A donor in a parabolic well and a perpendicular magnetic field

The confinement has ω_z = 1, and B = 3 lies along z. In effective atomic units and without spin, H = ½(p + A)² + ½z² − 1/r, with A = (−1.5y, 1.5x, 0). Enclose E, the lowest level with L_z = m = −1 and odd parity under z → −z, in the 3D continuum.

Bounds, including intermediate ones, are rounded outwards (lower ones down, upper ones up). Gaps and percentages come from the printed numbers.

In this sector H = H₀ − 1/r with H₀ = ½p² + 1.125ρ² + ½z² − 1.5, where ρ² = x² + y². Its transverse frequency is 1.5. Its spectrum in the sector starts at E₀ = 2·1.5 + 1.5·1 − 1.5 = 3.

Dropping the harmonic terms leaves the Coulomb level n = 3, so E ≥ −1/18 − 1.5. By the diamagnetic inequality in the half-space z > 0, 0.115(p + A)² − 1/r ≥ −0.125/0.23. The rest of H is at least 2.4712, so E ≥ 1.9277. The tangent 1.125ρ² ≥ 1.4981 − 0.49875/ρ² turns |m| = 1 into 0.05 and n into 2.05, so dropping the well in z, E ≥ −0.1209. Giving 0.075p² to the attraction puts its level n = 3 at −(1/18)/0.15. Then H₀ − 0.075p² starts at 4.5·√0.85 − 1.5 ≥ 2.6487. Together, E ≥ 2.2783. From above, the trial function r² e^(−λr) with nℓ = 3d has ⟨H⟩ = 0.5λ² − (1/3)λ − 1.5 + 12/λ², and λ = 2.3 gives E ≤ 2.6468.

To prove E ≥ ε, show that H − ε has no negative eigenvalue. For a share t of the kinetic energy, write H − ε = [t(p² + λ²)/2 − 1/r] + W. The bracket is diagonal in the Sturmians, which are Coulomb functions with the common exponent λ and ⟨1/r⟩ = 1. Its entries are tλn − 1, with n = radial nodes + ℓ + 1, so only the first few are negative. If W ≥ 0, then W ≥ WP(PWP)⁻¹PW for any projector P (Aronszajn), and with P on a few Sturmians that leaves a finite matrix. For one function φ, with w = ⟨s, Wφ⟩ on each Sturmian s, the determinant changes sign, so that one negative eigenvalue is lifted, if ⟨φ, Wφ⟩ + Σw²/(tλn − 1) < 0. Sturmians left out of a table have w = 0.

Take t = 0.1275, λ = 2.5 and ε = 2.3049. Then H₀ − 0.06375p² starts at 4.5·√0.8725 − 1.5 ≥ 2.70334. That is at least ε + tλ²/2 = 2.7033375, so W ≥ 0. For the single Sturmian φ with nℓ = 3d,
  Wφ = [6.54375/r − 6.9299 + 1.125ρ² + ½z²]φ.
The table has each operator's element between s and φ at λ = 1. By scaling, w is their sum with the weights −6.9299/2.5 ≈ −2.7720, 1.125/2.5³ = 0.072 and 0.5/2.5³ = 0.032, plus 6.54375 for s = φ.
s (nℓ) | overlap | ρ² | z² | w | tλn − 1 | w²/(tλn − 1)
3d | 3 | 24 | 18 | 0.5318 | −0.04375 | −6.464
4d | −√6/2 | −12√6 | −9√6 | 0.5732 | 0.275 | 1.195
5d | 0 | 24√21/7 | 18√21/7 | 1.508 | 0.59375 | 3.830
5g | 0 | −30√14/7 | 30√14/7 | −0.6414 | 0.59375 | 0.6929
6d | 0 | −6√14/7 | −9√14/14 | −0.3079 | 0.9125 | 0.1039
6g | 0 | 6√35/7 | −6√35/7 | 0.2028 | 0.9125 | 0.04507
The last column and ⟨φ, Wφ⟩ = 0.5318 add up to −0.065 < 0. That lifts the bracket's only negative entry, so E ≥ 2.3049.

Now P takes all Sturmians with n ≤ N. The upper bound is Rayleigh–Ritz's in the same shells, with its own λ, and both are checked in interval arithmetic.
N | functions | λ | t | lower | upper | gap/binding | seconds, given λ
3 | 1 | 2.6 | 0.1217 | 2.305 | 2.65 | 0.50 | 0.02
4 | 2 | 3.5 | 0.0822 | 2.307 | 2.45 | 0.21 | 0.03
5 | 4 | 2.8 | 0.1105 | 2.3107 | 2.350 | 0.057 | 0.03
7 | 9 | 4 | 0.06691 | 2.31153 | 2.3157 | 0.0061 | 0.02
9 | 16 | 4 | 0.0669 | 2.311669 | 2.31198 | 4.5e-4 | 0.04
12 | 30 | 4 | 0.06689 | 2.311701 | 2.3117357 | 5.0e-5 | 0.04
16 | 56 | 5 | 0.046 | 2.31173137 | 2.31173166 | 4.2e-7 | 0.03
The binding energy obeys 0.68826834 ≤ E₀ − E ≤ 0.68826863, and relative gaps use its lower end. The earlier lower bounds fall short of the best upper one by 562% (free atom), 56% (diamagnetic inequality), 353% (tangent), 4.9% (shared kinetic energy) and 0.99% (one-function projection).

Keeping only the lowest angular momenta, at N = 12 and the same λ, with t searched afresh:
max ℓ | its weight in ψ at N = 16 (uncertified) | lower | upper
2 | 0.9741 | 2.3104 | 2.379
4 | 0.0254 | 2.31166 | 2.3140
6 | 4.5e-4 | 2.311688 | 2.311787
8 | 6.8e-6 | 2.311701 | 2.3117366

The best Ritz function's moments (uncertified), with the first trial's in brackets, are ⟨1/r⟩ ≈ 0.706 (0.767), ⟨ρ²⟩ ≈ 1.26 (1.51) and ⟨z²⟩ ≈ 1.34 (1.13).

Other levels, bounded the same way:
sector | level | lower | upper | level − E ≥ | ≤
m = 0, even in z | 1 | 0.51985 | 0.51986 | −1.79189 | −1.79187
m = 0, odd in z | 1 | 2.14812 | 2.14814 | −0.16362 | −0.16359
m = −1, even in z | 1 | 1.07870 | 1.07873 | −1.23304 | −1.23300

Varying a factor on the confining frequencies:
factor | E₀ | binding at least | at most
0.3 | 1.95 | 0.50616 | 0.50617
0.7 | 2.55 | 0.63152 | 0.63157
1 | 3 | 0.68826 | 0.68827
1.4 | 3.6 | 0.74196 | 0.74199